Two-mode Rabi model with a Kerr term: can a converged truncation be trusted?

A doublet (σz = ±1, σ₊ = σ₋† = |↑⟩⟨↓|) couples to untruncated oscillators a and b. In units of a's quantum,
H = a†a + b†b + 2.5σz + 0.0001a†²a² + 0.96(ab + a†b†)(σ₊ + σ₋).
Among the states that H connects to |0,0,↓⟩ (no quanta in a, none in b), the lowest level seems to settle when a few are kept. Is that plateau the sector's ground energy?

Bounds are rounded outwards (lower ones down, upper ones up). Gaps and percentages come from the printed numbers, and the percentage for the plateau is rounded up.

abσ₊ annihilates |0,0,↓⟩, and a†b†σ₊ and a†b†σ₋ alternately generate |0,0,↓⟩, |1,1,↑⟩, |2,2,↓⟩, |3,3,↑⟩, |4,4,↓⟩, …. In this chain d(n) = ⟨n|H|n⟩ and β(n) = ⟨n−1|H|n⟩², counting sites from 0.
|2j,2j,↓⟩: d(2j) = 2j + 2j − 2.5 + 0.0001(2j)(2j−1) = 0.0004j² + 3.9998j − 2.5, β(2j) = 0.9216(2j)².
|2j+1,2j+1,↑⟩: d(2j+1) = (2j+1) + (2j+1) + 2.5 + 0.0001(2j+1)(2j) = 0.0004j² + 4.0002j + 4.5, β(2j+1) = 0.9216(2j+1)².
Thus d = −2.5, 4.5, 1.5002, 8.5006, 5.5012, 12.502, 9.503, 16.5042, … and β = 0, 0.9216, 3.6864, 8.2944, 14.7456, 23.04, 33.1776, 45.1584, ….

Cut after sites 1, 2, 3, 4, 6 and 8, the chain gives the upper bounds −2.629269, −2.647257, −2.651823, −2.652984, −2.653447 and −2.653497.

Further along, a flat wave of alternating sign has about this energy:
n | (d(n) + d(n+1))/2 | β(n+1) | β(n+2) | mean d minus both √β
2 | 5.0004 | 8.2944 | 14.7456 | −1.72
4 | 9.0016 | 23.04 | 33.1776 | −1.56
10 | 21.01 | 111.5136 | 132.7104 | −1.07
20 | 41.04 | 406.4256 | 446.0544 | −0.240
40 | 81.16 | 1549.2096 | 1625.7024 | 1.48
100 | 202 | 9401.2416 | 9588.3264 | 7.12
200 | 405 | 37233.5616 | 37604.9664 | 18.1
400 | 817 | 148194.2016 | 148934.2464 | 46.1

For any weight q > 0, a link can lower the energy by at most qψ(n)² + (β/q)ψ(n−1)², by a completed square. So H ≥ diag R, with R(n) = d(n) − q(n) − β(n+1)/q(n+1) and q(0) = 0. The weights q(2j) = 1.2(2j) and q(2j+1) = 1.2(2j+1) give
R(2j) = 0.0004j² + 3.9998j − 2.5 − 1.2(2j) − 0.768(2j+1) = 0.0004j² + 0.0638j − 3.268,
R(2j+1) = 0.0004j² + 4.0002j + 4.5 − 1.2(2j+1) − 0.768(2j+2) = 0.0004j² + 0.0642j + 1.764.
So the lowest energy is E ≥ R(0) = −3.268.

Now keep up to 12 sites exact. For the tail, q(2j) = 0.9(2j) and q(2j+1) = 2j+1 give
R(2j) = 0.0004j² + 3.9998j − 2.5 − 0.9(2j) − 0.9216(2j+1) = 0.0004j² + 0.3566j − 3.4216,
R(2j+1) = 0.0004j² + 4.0002j + 4.5 − (2j+1) − 1.024(2j+2) = 0.0004j² − 0.0478j + 1.452.
Beyond site 11, R(n) ≥ R(12) = −1.2676 ≥ x = −2.65352, so there the pivots of H − x, eliminated inwards by p(n) = d(n) − x − β(n+1)/p(n+1), are at least q(n). From q(12) = 10.8, rounding down:
p(11): 27.16452 − 132.7104/10.8 → 14.87652
p(10): 20.16252 − 111.5136/14.87652 → 12.66657
p(9): 23.16072 − 92.16/12.66657 → 15.88487
p(8): 16.15912 − 74.6496/15.88487 → 11.4597
p(7): 19.15772 − 58.9824/11.4597 → 14.01077
p(6): 12.15652 − 45.1584/14.01077 → 8.93339
p(5): 15.15552 − 33.1776/8.93339 → 11.44163
p(4): 8.15472 − 23.04/11.44163 → 6.14102
p(3): 11.15412 − 14.7456/6.14102 → 8.75295
p(2): 4.15372 − 8.2944/8.75295 → 3.2061
p(1): 7.15352 − 3.6864/3.2061 → 6.00371
p(0): 0.15352 − 0.9216/6.00371 → 0.00001
All are positive, so E ≥ −2.65352. Each row below is a separate certificate, whose pivots keep more digits than the worked ones. With S = d(0) − E ≈ 0.154:
last site kept | lower (pivots) | upper (chain cut there) | gap/S | time
1 | −3.07 (tail) | −2.62 | 2.9 | 3 ms
2 | −2.707 (tail) | −2.647 | 0.39 | 3 ms
4 | −2.6559 | −2.6529 | 0.019 | 3 ms
6 | −2.65370 | −2.65344 | 0.0017 | 7 ms
9 | −2.6535091 | −2.6535020 | 4.6e-5 | 5 ms
11 | −2.6535055 | −2.6535043 | 7.8e-6 | 4 ms
(tail): set by the least R further out.

So the plateau is the lowest level, to within 0.006% of S. The last trial state peaks on site 0, |0,0,↓⟩, with ⟨a†a⟩ ≈ 0.0473, ⟨b†b⟩ ≈ 0.0473 and ⟨σz⟩ ≈ −0.949 (uncertified). The first bound is short by 399% of S.